Delsarte–Yudin and Cohn–Woo three-point bounds for 18 particles on the sphere S¹² with the Yukawa repulsion exp(−3r)/r

N = 18 classical particles lie on the unit sphere in ℝ¹³, and r is the chord between two. The energy E sums exp(−3r)/r over all 153 pairs, and E₀ is its minimum.

Bounds are rounded outwards (lower ones down, upper ones up). The percentages that pairs and triples leave or close come from the printed bounds.

Write exp(−3r)/r as f(t), with t = x·y = 1 − r²/2. The zonal polynomials of S¹² are P₁ = t, P₂ = (13t² − 1)/12, P₃ = (5t³ − t)/4, P₄ = (85t⁴ − 30t² + 1)/56, … By the addition theorem, each structure factor S_k = 1 + (1/9) Σ_pairs P_k(t) is a sum of squares. For h = Σ c_k P_k,
E = 162 c₀ − 9 h(1) + Σ_pairs (f − h) + 9 Σ_(k≥1) c_k S_k,
so E₀ ≥ 162 c₀ − 9 h(1) if h ≤ f and c₁, c₂, … ≥ 0.

Where should h touch f? The uniform moments are ⟨t^j⟩ = 0, 1/13, 0, … If S₁ to S_m vanished, a particle's 17 partners would have Σ t^j = 18⟨t^j⟩ − 1 = −1, 5/13, −1, … up to j = m. Rule m, the Gauss or Radau quadrature for these sums, puts w partners at each root t of a polynomial. As f's derivatives are nonnegative, its Hermite interpolant there is an h ≤ f. Each has c_k ≥ 0, and proves E₀ ≥ 9 Σ w f. The last column is the rule's own 1 + Σ w P_(m+1)(t), which no real configuration can make negative. All entries are calculated from the unrounded t and w.
m | polynomial | t (w) | f(t) | lower bound | S_(m+1)
1 | 17t + 1 | −1/17 (17) | 0.008732 | 1.3359 | −0.35
2 | (t + 1)(26t + 1) | −1 (0.36), −1/26 (16.64) | 0.001239, 0.009197 | 1.3813 | 0.80
At m = 3, 13t² + 39t + 2 has a root outside (−1, 1). Rule 2 has S₄ = 1.6, S₅ = 0.58, S₆ = 1.3, S₇ = 0.66, S₈ = 1.4, and nothing negative up to k = 14, so by duality those degrees add nothing.

For an explicit h of degree 2, round the nodes to −1, −0.05, −0.05 (doubled where h is tangent). Calculated unrounded and shown to 6 decimals, f's divided differences are
order 0: 0.001239, 0.00893, 0.00893
order 1: 0.008095, 0.022738
order 2: 0.015414
h = 0.001239 + 0.008095(t + 1) + 0.015414(t + 1)(t + 0.05)
= 0.010105 + 0.02428t + 0.015414t²
= 0.011291 + 0.02428 P₁ + 0.014228 P₂.
Here f − h = (t + 1)(t + 0.05)² f⁽³⁾(ξ)/6 ≥ 0, h(1) = 0.049799 and E₀ ≥ 1.380.

Could real particles follow rule 2? Call its shells A, B. The polynomials ℓ_a = Σ ℓ_ak P_k that are 1 on shell a and 0 on the others are −0.04 − 1.04 P₁, 1.04 + 1.04 P₁. Sums of their products would be uniform averages, so a pair in shell c, at t, would carry 18 Σ ℓ_ak ℓ_bk P_k(t)/n_k − ℓ_a(1)δ_bc − ℓ_b(1)δ_ac triangles with the other sides a and b, where n_k = 1, 13 counts harmonics. The table uses the unrounded t and ℓ.
ab on c | Gram determinant | count
AA on A | −4 | 0.691
AB on A | −1.078 | −1.331
BB on A | −0.006 | 17.971
AA on B | −1.078 | −0.029
AB on B | −0.006 | 0.389
BB on B | 0.995 | 15.251
The count is negative for AB on A and AA on B. The count is positive, although a negative determinant forbids the triangle, for AA on A, BB on A and AB on B.

For three distinct particles x, y, z let u = x·y, v = x·z, p = y·z − uv and q = (1 − u²)(1 − v²). The zonal polynomials of the azimuths about x become Q₀ = 1, Q₁ = p, Q₂ = (12p² − q)/11, Q₃ = (14p³ − 3pq)/11, Q₄ = (224p⁴ − 84p²q + 3q²)/143, Q₅ = (288p⁵ − 160p³q + 15pq²)/143, … Averaged over triples, M_k[i, j] = 16⟨u^i v^j Q_k⟩ + ⟨u^(i+j) (1 − u²)^k⟩ is positive semidefinite, by the same addition theorem, and the Gram determinant requires q ≥ p². A semidefinite program adds this up to total degree D, and interval arithmetic verifies its bound.
D | moments | nearest shells t (w) with w > 0.06, uncertified | lower bound | seconds
4 | 10 | −1 (0.4), −0.16 (1.1), −0.03 (15.5) | 1.3855 | 0.1
6 | 22 | −0.91 (0.5), −0.06 (10.4), 0.001 (6.1) | 1.3905 | 0.3
8 | 40 | −0.9 (0.4), −0.31 (0.7), −0.03 (15.9) | 1.39716 | 0.5
10 | 66 | −0.92 (0.4), −0.27 (0.1), −0.08 (8.6), 0.01 (7.9) | 1.39833 | 1.5
12 | 101 | −0.94 (0.4), −0.11 (5.5), −0.01 (10.4), 0.07 (0.7) | 1.39836 | 3.7
14 | 146 | −0.95 (0.3), −0.93 (0.1), −0.1 (6.2), 0.0003 (10.4) | 1.39837 | 7.4
At D = 14 the partners aren't all resolved into sharp shells. Each t is a group's mean, and the rms spread about the means is 0.02.

The best of 1000 numerical descents has, numerically, 2 kinds of site (10 + 8). Its pairs lie at t = −1 (×4), −1/9 (×45), 0 (×104), where f = 0.001239, 0.007663, 0.01016. Its verified energy gives 1.39837 ≤ E₀ ≤ 1.40651. Random positions average 2.3004, so the correlation energy (the amount that the upper bound saves) is 0.8939. Pairs alone leave 2.8% of the correlation energy. Triples close 16.7% of that at D = 4, 36.5% at D = 6, 62.9% at D = 8, 67.6% at D = 10, 67.7% at D = 12 and 67.7% at D = 14, leaving 0.91%.

At D = 8 the gain over pairs (uncertified) falls to 17% without M₁ and 16% without M₂. It stays above 95% without any one of q ≥ p², M₀, M₃ and M₄. At D = 14, S₁ to S₄ are 0.0050, 0.043, 0.82, 1.6 in the relaxed optimum and 0, 0.13, 0.69, 1.7 in the trial. On the trial, the certificate's slack comes from M₂ (99%) and smaller terms (1%). No pair's slack can exceed the gap, so interval bounds on it show that a ground state has every r ≥ 0.48.